Weighted clusters for the spin-1 bilinear-biquadratic model on the body-centred cubic lattice, b = −0.5

Spins 1 sit on the infinite body-centred cubic lattice. Its 3D cell has one site (A), and A(1,0,0) is A shifted by (1,0,0) cells. Each cell's four bonds are equivalent, with J = 1: A–A(1,0,0), A–A(0,1,0), A–A(0,0,1), A–A(1,1,1).
H = Σ J [Sᵢ·Sⱼ + b (Sᵢ·Sⱼ)²] counts each bond once, with b = −0.5 and ħ = 1. Bound the ground-state energy per site, e.

Bounds are rounded outwards (lower ones down, upper ones up). Gaps and percentages come from the printed numbers.

Let c be the mean of ⟨S·S⟩ over the bonds and q that of ⟨(S·S)²⟩ over the bonds. Then e = 4c − 2q. One bond has S·S = −2, −1, 1 at total spin 0, 1, 2, with levels −4, −1.5, 0.5. Term by term, e ≥ −4 × 4 = −16.0000.

Any state bounds e from above. These repeat a unit along the given cell vectors, perhaps with commuting or disjoint gates on top, so that interval arithmetic can evaluate them on the infinite lattice.
optimized unit | repeated by | e ≤
two unentangled spins | (1,1,0) (1,0,1) (0,1,1) | −8 + 10⁻⁶
one 8-site cluster | (2,2,2) (1,0,−1) (0,2,0) | −8.1851
one 8-site cluster joined by two 3-site and one 2-site gate | (2,2,2) (1,0,−1) (0,2,0) | −8.2586

For Anderson's cluster bound, spread one cell's total couplings, 4 for c and −2 for q, over the matching terms in a cluster, to make an operator W. Averaged over its symmetry copies, ⟨W⟩ = e in the ground state, so e ≥ λ for its lowest eigenvalue λ. The weights can be tuned, and other terms added with weights that cancel over equivalent places, since neither changes that average. These are six of 31 clusters tried with tuned weights, each the best trade-off of bound and simplicity in its size range, except V, picked as a weaker contrast:
I, A with three of its eight neighbours: A, A(0,−1,0), A(0,0,−1), A(1,1,1)
II, A with four of its eight neighbours: A, A(−1,0,0), A(0,−1,0), A(0,0,−1), A(1,1,1)
III, A with six of its eight neighbours: A, A(0,−1,0), A(0,0,−1), A(1,1,1), A(0,1,0), A(0,0,1), A(−1,−1,−1)
IV, A with seven of its eight neighbours: A, A(−1,0,0), A(0,−1,0), A(0,0,−1), A(1,1,1), A(0,1,0), A(0,0,1), A(−1,−1,−1)
V, a bond with two of its 14 neighbours and four further sites: A, A(1,0,0), A(−1,0,0), A(2,0,0), A(−2,0,0), A(3,0,0), A(−3,0,0), A(4,0,0)
VI, A with its eight neighbours: A, A(1,0,0), A(−1,0,0), A(0,1,0), A(0,−1,0), A(0,0,1), A(0,0,−1), A(1,1,1), A(−1,−1,−1)

The table has certified lower bounds on e, with the number of free weights in brackets. The gap is from a row's best bound to the best trial state's energy, relative to 5.5919, that state's depth below the infinite-temperature energy −8/3.
cluster | sites | bonds | equal weights | tuned weights | added pair terms | added four-site terms | gap | seconds
I | 4 | 3 | −10.2975 | none free | none free | none free | 36% | <0.1
II | 5 | 4 | −9.6905 | none free | none free | none free | 26% | 0.1
III | 7 | 6 | −9.1060 | none free | none free | none free | 15% | <0.1
IV | 8 | 7 | −8.9430 | −8.9430 (4) | −8.9430 (10) | −8.9430 (36) | 12% | 0.7
V | 8 | 7 | −11.2758 | −10.8500 (6) | −10.8500 (18) | −10.8500 (66) | 46% | 3
VI | 9 | 8 | −8.8219 | none free | none free | not run | 10% | 0.2
The 7 sites of III beat the 8 of V by 1.744.

Number the sites of VI from 1 to 9. Equal weights put 0.5 for c on 1–2, 1–3, 1–4, 1–5, 1–6, 1–7, 1–8, 1–9; −0.25 for q on 1–2, 1–3, 1–4, 1–5, 1–6, 1–7, 1–8, 1–9. For total Sᶻ = 5, 6, 7, 8, 9, W's lowest levels are −8.8218, −8.8218, −8.8218, −2.5000, 2.0000, and no other sector goes below the least of them. Interval Cholesky factorization proves W ≥ −8.8219, so e ≥ −8.8219.

So −8.8219 ≤ e ≤ −8.2586, which is 0.2586 to 0.8219 below the unentangled state's −8. Diagonalizing 12 sites with periods (2,3,1) (1,0,2) (1,−1,−1) gives an uncertified −5.7576, which the upper bound rules out for the infinite lattice.
uncertified mean | optimum of cluster VI | best trial state | difference × coefficient in e
c | −1.1143 | −1.0357 | 0.3144
q | 2.1824 | 2.0580 | 0.2488
The last column adds up to 0.5632, which differs from cluster VI's gap of 0.5633 owing to rounding.

Retuning cluster IV, without added terms, at other values of b gives these bounds, beside its uncertified means:
b | e ≥ | c | q
−1.1 | −14.2905 | −1.11 | 2.24
−0.9 | −12.5001 | −1.11 | 2.23
−0.7 | −10.7169 | −1.12 | 2.22
−0.3 | −7.1813 | −1.14 | 2.19
−0.1 | −5.4361 | −1.14 | 2.17
0.3 | −2.0220 | −1.13 | 2.09
Used as a trial state at another b, the original ground state has energy e + (4q)(b + 0.5), which can't be below that row's bound. Since e ≤ −8.2586, b = 0.3 gives q ≥ (−2.0220 + 8.2586)/3.2 ≥ 1.948 and b = −1.1 gives q ≤ (−14.2905 + 8.2586)/(−2.4) ≤ 2.514.